Sum-rule bounds on the π polarizability of the pentadienyl radical

The pentadienyl radical, C₅H₇, is the planar all-trans zigzag CH₂–CH–CH–CH–CH₂, numbered 1 to 5 in that order. Its chain bonds lie in the yz plane at ±30° to +y, with the even atoms towards +z, and all its angles are 120°. Its bonds, and their symmetric copies, are C1–C2 = 1.37, C2–C3 = 1.42 and C–H = 1.09 Å. Ĥ is the Coulomb Hamiltonian of 5 π electrons (32 more are frozen) in 5 orbitals: π₁² π₂² π₃¹ of Hartree–Fock (ROHF) in cc-pVDZ, and the 2 virtual π combinations closest to the STO-3G space. Its rounded integrals define a finite-basis problem, not the continuum one. Energies are in Eh, with totals counted from E(ROHF) = −193.351 Eh. The spin-averaged Fock levels are π₁ −0.445 (25% each on C2 and C4), π₂ −0.360 (26% each on C1 and C5), π₃ −0.097 (57% on C3), π₄ 0.272 (26% each on C2 and C4) and π₅ 0.390 (25% each on C2 and C4). Percentages are uncertified weights of orbitals on atoms and, below, of vectors in excitations i → a of the ROHF determinant (only the largest are listed).

ψ is the lowest of 39 ²B₁ states (in C₂v). An excited state n, at ω above it, has strength s = |⟨n|Y|ψ⟩|², where Y sums the electrons' coordinates. Bound α_yy = 2Σs/ω, and likewise α_zz, in atomic units, from the sums m_k = Σsωᵏ, which are expectation values in ψ, and a sharp floor under ω. Bounds are rounded outwards. Widths are taken from the printed bounds; other table entries, intermediate steps and diagnostics use unrounded values.

Y takes ψ into 36 excited ²A₂ states, as 48% π₂ → π₃, 38% π₃ → π₄ and 4.4% π₁ → π₄. The lowest (54% π₂ → π₃) has ω ≥ Δ = 0.125. Both ψ and Δ come from an untimed diagonalization, and are then verified. The sums are m₀ = 6.01662, m₁ = 1.95041, m₂ = 0.665172 and m₃ = 0.241201. Putting every ω at Δ gives Unsöld's α_yy ≤ 2m₀/Δ = 12.033/0.125 ≈ 96.3. The mean is a₁ = m₁/m₀ = 0.32417, so by convexity α_yy ≥ 12.033/0.32417 ≈ 37.1. With the variance b₁² = m₂/m₀ − a₁² ≈ 0.00547, the worst case is a 2×2 matrix with elements a₁, b₁ and a* that has one level at Δ. That needs a* = 0.125 + 0.00547/(0.32417 − 0.125) ≈ 0.1525, so α_yy ≤ 12.033/(0.32417 − 0.00547/0.1525) ≈ 41.8. From m₃ the true element is a₂ ≈ 0.4529, and 12.033/(0.32417 − 0.00547/0.4529) ≈ 38.5 is a lower bound again. In general the sums through m_2k fix k Lanczos steps, and α_yy = 2m₀/(a₁ − b₁²/(a₂ − b₂²/…)). As the derivatives of 1/ω alternate in sign, this is too low when cut off after a_k (Gauss), and too high when closed by the a* that puts a pole at Δ (Radau):
k | a_k | b_k | a* | α_yy ≥ | ≤ | width/middle
1 | 0.3242 | 0.07396 | 0.1525 | 37.1 | 41.8 | 12%
2 | 0.4529 | 0.2964 | 0.4174 | 38.5 | 39.9 | 3.6%
3 | 0.6080 | 0.3568 | 0.7934 | 39.26 | 39.74 | 1.2%
4 | 0.9523 | 0.3619 | 0.9488 | 39.617 | 39.715 | 0.25%
5 | 1.118 | 0.3301 | 0.7681 | 39.696 | 39.711 | 0.038%
6 | 1.144 | 0.3458 | 0.4433 | 39.7053 | 39.7086 | 0.0083%

The 6 steps take 0.5 ms. At k = 2, Gauss puts the rounded strengths 4.983 at 0.290 and 1.034 at 0.487, and Radau 0.383 at 0.125, 5.532 at 0.330 and 0.102 at 0.739. The uncertified spectrum's main lines are 0.334 at 0.126 (54% π₂ → π₃), 5.15 at 0.322 (49% π₃ → π₄) and 0.253 at 0.358 (18% π₂² → π₃ π₄). Radau's pole at Δ gives 15% of its bound, and the real level 13% of α_yy. The upper side has 14% of the unrounded slack. The oscillator strengths sum to 2m₁ = 3.90, against 5 active electrons.

Z takes ψ into 38 excited ²B₁ states, as 53% π₁ → π₅ and 39% π₂ → π₄. The lowest (53% π₁ → π₃) has ω ≥ Δ = 0.183. Here m₀ = 1.236, so α_zz ≤ 2.472/0.183 ≈ 13.6, and then:
k | a_k | b_k | a* | α_zz ≥ | ≤ | width/middle
1 | 0.5606 | 0.08230 | 0.2009 | 4.41 | 4.70 | 6.4%
2 | 0.6153 | 0.1780 | 0.2595 | 4.498 | 4.522 | 0.53%
3 | 1.064 | 0.3531 | 0.3380 | 4.5033 | 4.5060 | 0.060%

By each table's last row, the difference α_yy − α_zz lies in [35.1993, 35.2053], and its sign is settled at k = 1. At a frequency ν < 0.125, 2/ω becomes 1/(ω − ν) + 1/(ω + ν). At k = 6, the ν² coefficient of α_yy lies in [656.9, 659.2], and α_yy(ν) in:
ν | k = 1 | k = 2 | k = 6
0.037 | [37.6, 43.2] | [39.1, 41.0] | [40.6535, 40.6609]
0.075 | [39.2, 49.8] | [41.1, 45.2] | [44.529, 44.577]
0.11 | [41.9, 85.1] | [44.5, 65.2] | [60.9, 62.1]

Changing C2–C3 from 1.42 Å, with new orbitals:
C2–C3 | Δ | m₀ | a₁ | b₁ | α_yy at k = 1 | at k = 6
1.20 Å | 0.115 | 6.670 | 0.3121 | 0.0670 | [42.7, 47.8] | [46.2394, 46.2441]
1.60 Å | 0.145 | 4.932 | 0.3636 | 0.0821 | [27.1, 30.4] | [28.6605, 28.6612]
1.70 Å | 0.156 | 4.422 | 0.3879 | 0.0803 | [22.8, 25.1] | [23.8673, 23.8678]

So α_yy falls at each step from 1.20 Å to 1.70 Å.